Charge transfer with four strictly correlated electrons on 7 sites of a triangular lattice

A finite lattice model has four electrons, at most one per site. Along two unit vectors at 60°, the sites are A (2,0), B (3,0), C (0,1), D (3,1), E (0,2), F (2,2), G (1,3):

     A B
  C     D
   E   F
      G

The Coulomb pair energy 36/r is rounded to w = 36, 21, 18, 14, 12 at squared distances r² = 1, 3, 4, 7, 9. For 0 ≤ x ≤ 0.9 the mean occupations are ρ = A 0.2, B 0.1 + x, C 0.7, D 0.8, E 1 − x, F 0.9, G 0.3. A plan is a mixture of configurations (lists of occupied sites) with these means, and V(x) is the least mean repulsion of any plan.

The pair energies are
   B  C  D  E  F  G
A 36 21 21 18 18 14
B    14 36 14 21 14
C       12 36 14 14
D          14 36 18
E             18 21
F                36

Lower bounds. For a potential u on the sites, let c be the least of repulsion minus summed u over the 35 configurations. Averaging over a plan gives V(x) ≥ c + Σ u_i ρ_i(x), a line of slope u_B − u_E. Each u below is optimal at the stated x, and a configuration that attains c is in brackets.
1. At x = 0, u = (1, 0, 6, 13, 17, 32, 13) has c = 125 − 63 = 62 (ADEF) and Σuρ = 64.5 − 17x, so V ≥ 126.5 − 17x.
2. At x = 0.9, u = (26, 40, 0, 40, 6, 45, 20) has c = 125 − 117 = 8 (ABEF) and Σuρ = 93.7 + 34x, so V ≥ 101.7 + 34x.
3. Lines 1 and 2 cross at x ≈ 0.49, where u = (0, 14, 5, 27, 11, 32, 7) has c = 125 − 70 = 55 (ADEF) and Σuρ = 68.4 + 3x, so V ≥ 123.4 + 3x.
4. Lines 1 and 3 cross at x ≈ 0.16, where u = (0, 11, 5, 24, 16, 31, 12) has c = 125 − 71 = 54 (ADEF) and Σuρ = 71.3 − 5x, so V ≥ 125.3 − 5x.
5. Lines 3 and 4 cross at x ≈ 0.24, where u = (0, 14, 5, 27, 14, 32, 10) has c = 125 − 73 = 52 (ADEF) and Σuρ = 72.3, so V ≥ 124.3.

Upper bounds. At both ends, and wherever the highest line changes, a plan attains it:
x = 0: 0.7 CDEF + 0.1 ADEG + 0.1 AEFG + 0.1 BEFG costs 0.7·130 + 0.1·106 + 0.1·125 + 0.1·124 = 126.5.
Lines 1 and 4, x = 1.2/12 = 0.1: 0.6 CDEF + 0.1 ADEF + 0.1 ADEG + 0.1 BCFG + 0.1 BEFG costs 0.6·130 + 0.1·125 + 0.1·106 + 0.1·113 + 0.1·124 = 124.8.
Lines 4 and 5, x = 1/5 = 0.2: 0.5 CDEF + 0.2 ADEF + 0.2 BCFG + 0.1 BDEG costs 0.5·130 + 0.2·125 + 0.2·113 + 0.1·117 = 124.3.
Lines 5 and 3, x = 0.9/3 = 0.3: 0.4 CDEF + 0.2 ADEF + 0.2 BCFG + 0.1 BCDG + 0.1 BDEF costs 0.4·130 + 0.2·125 + 0.2·113 + 0.1·108 + 0.1·139 = 124.3.
Lines 3 and 2, x = 21.7/31 = 0.7: 0.4 BCDF + 0.2 ADEF + 0.2 BCFG + 0.1 BCDG + 0.1 BDEF costs 0.4·133 + 0.2·125 + 0.2·113 + 0.1·108 + 0.1·139 = 125.5.
x = 0.9: 0.6 BCDF + 0.2 ABFG + 0.1 BCDG + 0.1 BDEF costs 0.6·133 + 0.2·139 + 0.1·108 + 0.1·139 = 132.3.
Mixing neighbouring plans attains it in between, so V is exact throughout. Its greatest sag below its end-to-end chord is 5.51, and relative to that the largest gap was 120% with 2 lines, 12% with 3 and 3.4% with 4.

At a kink two potentials are optimal, so their difference stops a combination of counts n from fluctuating:
x | slope | in every optimal plan
0.1 | −17 → −5 | n(BD) = 1
0.2 | −5 → 0 | 5n(BD) + 3n(F) + 2n(AC) = 10, and also n(BDF) = 2
0.3 | 0 → 3 | n(EG) = 1
0.7 | 3 → 34 | 13n(AB) − 18n(CE) = −5
For any bias b between 3 and 34, V(x) − bx is least at x = 0.7.